18 + 6 + 2 unequal charges on the sphere S² with the Riesz repulsion 1/r²

26 classical particles lie on the unit sphere in ℝ³: 18 of kind A with charge q = 1, 6 of kind B with charge q = 4 and 2 of kind C with charge q = 6. A pair at chord distance r has the energy qq′ times 1/r². Enclose the lowest total energy E₀.

Bounds are rounded outwards (lower ones down, upper ones up). Unless stated otherwise, gaps come from the printed bounds.

With t = x·y = 1 − r²/2, two unit charges have f(t) = 1/(2 − 2t). The zonal polynomials of S² are P₁ = t, P₂ = (3t² − 1)/2, P₃ = (5t³ − 3t)/2, P₄ = (35t⁴ − 30t² + 3)/8, … By the addition theorem, Σ_ij z_i z_j P_k(t_ij) ≥ 0 for any weights z.

First take z = q. Then any h = Σ c_k P_k ≤ f with c₁, c₂, … ≥ 0 gives E₀ ≥ [2916c₀ − 186h(1)]/2, as Σq = 54 and Σq² = 186. That is the Delsarte–Yudin problem for M = 486/31 ≈ 15.677 equal particles. If their low multipoles vanished, a particle's partners would have Σ t^j = M⟨t^j⟩ − 1, with the uniform average ⟨t^j⟩, that is −1, 4.2258, −1, 2.1355, −1, 1.2396, … The best h of degree m touches f at the nodes t of their Gauss or Radau rule, with weights w, and proves 93 Σ w f. The table uses the unrounded t and w.
m | t (w) | f(t) | lower bound
1 | −0.068 (14.68) | 0.4681 | 638
2 | −1 (3.61), 0.236 (11.07) | 0.2500, 0.6543 | 757
3 | −0.618 (7.1), 0.447 (7.58) | 0.3090, 0.9040 | 841
4 | −1 (1.52), −0.378 (7.12), 0.530 (6.05) | 0.2500, 0.3629, 1.063 | 873.1
5 | −0.826 (3.4), −0.191 (6.06), 0.568 (5.22) | 0.2738, 0.4197, 1.158 | 885.2

A single h touches f at the same t for all pairs, whatever their charges. Instead give pairs of the kinds a and b their own h_ab = c_ab + Σ G_k[a, b] P_k ≤ f. If the matrices G_k are positive semidefinite, each multipole term T_k = ½ Σ_ij q_i q_j G_k[a_i, a_j] P_k(t_ij) is nonnegative, and E is a constant plus Σ_pairs qq′(f − h_ab) + Σ T_k. A certificate of degree 3, checked in interval arithmetic, is
h_AA = 0.7487 + 1.088 P₁ + 0.8 P₂ + 0.51 P₃
h_AB = 0.7426 + 0.95 P₁ + 0.633 P₂ + 0.318 P₃
h_AC = 0.7304 + 0.881 P₁ + 0.55 P₂ + 0.246 P₃
h_BB = 0.7183 + 0.831 P₁ + 0.502 P₂ + 0.2 P₃
h_BC = 0.7007 + 0.77 P₁ + 0.436 P₂ + 0.154 P₃
h_CC = 0.6819 + 0.714 P₁ + 0.379 P₂ + 0.119 P₃
The G_k pass an exact positivity test, with determinants 4.0×10⁻⁷, 2.7×10⁻⁷, 1.1×10⁻⁷. The constant is qq′c_ab for each pair, less ½q² Σ_k G_k[a, a] for each particle:
E₀ ≥ 153 × 0.7487 + 432 × 0.7426 + 216 × 0.7304 + 240 × 0.7183 + 288 × 0.7007 + 36 × 0.6819 − 9 × 2.398 − 48 × 1.533 − 36 × 1.212 = 853.0647.

Semidefinite programs give the best certificates. The middle columns are the dual optimum's nearest shell with at least 0.05 partners, as t (partners), and are uncertified.
degree | A around A | A around B | A around C | B around B | B around C | C around C | lower bound | seconds
1 | 0.024 (17) | −0.033 (18) | −0.071 (18) | −0.093 (5) | −0.133 (6) | −0.174 (1) | 640 | 0.09
2 | 0.362 (12.64) | 0.284 (14.28) | 0.232 (12.26) | 0.197 (3.37) | 0.139 (5.03) | 0.077 (0.71) | 762 | 0.1
3 | 0.601 (9.39) | 0.505 (8.05) | 0.44 (10.37) | 0.391 (3.38) | 0.315 (2.49) | 0.231 (0.9) | 853.5 | 0.2
6 | 0.811 (4.13) | 0.674 (4.73) | 0.584 (8.38) | 0.487 (2.51) | 0.358 (2.24) | −0.403 (0.95) | 930.1 | 0.4
9 | 0.83 (2.18) | 0.704 (5.47) | 0.643 (7.95) | 0.506 (1.74) | 0.415 (0.21) | −0.032 (0.72) | 940.05 | 0.5
15 | 0.828 (2.09) | 0.708 (5.48) | 0.647 (7.84) | 0.524 (1.45) | 0.425 (0.09) | −0.041 (0.17) | 940.75 | 0.8
24 | 0.828 (2.09) | 0.708 (5.47) | 0.647 (7.85) | 0.524 (1.46) | 0.424 (0.09) | −0.044 (0.21) | 940.76 | 2.4

The best of 800 numerical descents (point group C1) has its nearest pairs in these ranges (up to four in a row).
pairs | t (partners) | energy of all such pairs
A around A | 0.84 to 0.8 (2.33), 0.74 to 0.73 (0.22), 0.47 to 0.19 (3.44), 0.11 to −0.99 (11) | 126.96
A around B | 0.74 to 0.66 (5.33), 0.35 to 0.11 (3.33), 0.01 (0.17), −0.09 to −0.38 (3.67) | 349.71
A around C | 0.69 to 0.62 (6), 0.28 to 0.27 (1.5), 0.2 to 0.19 (1), 0.12 to 0.09 (1) | 165.74
B around B | 0.56 to 0.55 (1), 0.22 (0.33), 0.14 to 0.06 (1.67), −0.04 (0.33) | 140.99
B around C | 0.48 (1), 0.04 to −0.01 (2), −0.13 (0.5), −0.57 to −0.62 (1) | 140.42
C around C | 0.04 (1) | 18.78
So 940.76 ≤ E₀ ≤ 942.60. Relative to the upper bound, the gap is 6.1% with a single h of degree 5, and with matrices 32% at degree 1, 19% at 2, 9.5% at 3, 1.3% at 6, 0.27% at 9, 0.20% at 15 and 0.20% at 24.

From unrounded values, the last gap comes from f − h on AB pairs (13%), T₂ (12%), T₃ (11%), f − h on AC pairs (9%) and other terms, each no larger (55% in all). In the degree-24 certificate, the top eigenvectors of G₁, G₂, …, times the charges, weight a C 4.21, 3.35, 2.44, 1.54, 0.68, −0.12, −0.84, −1.36 times as much as an A, against the charge ratio 6.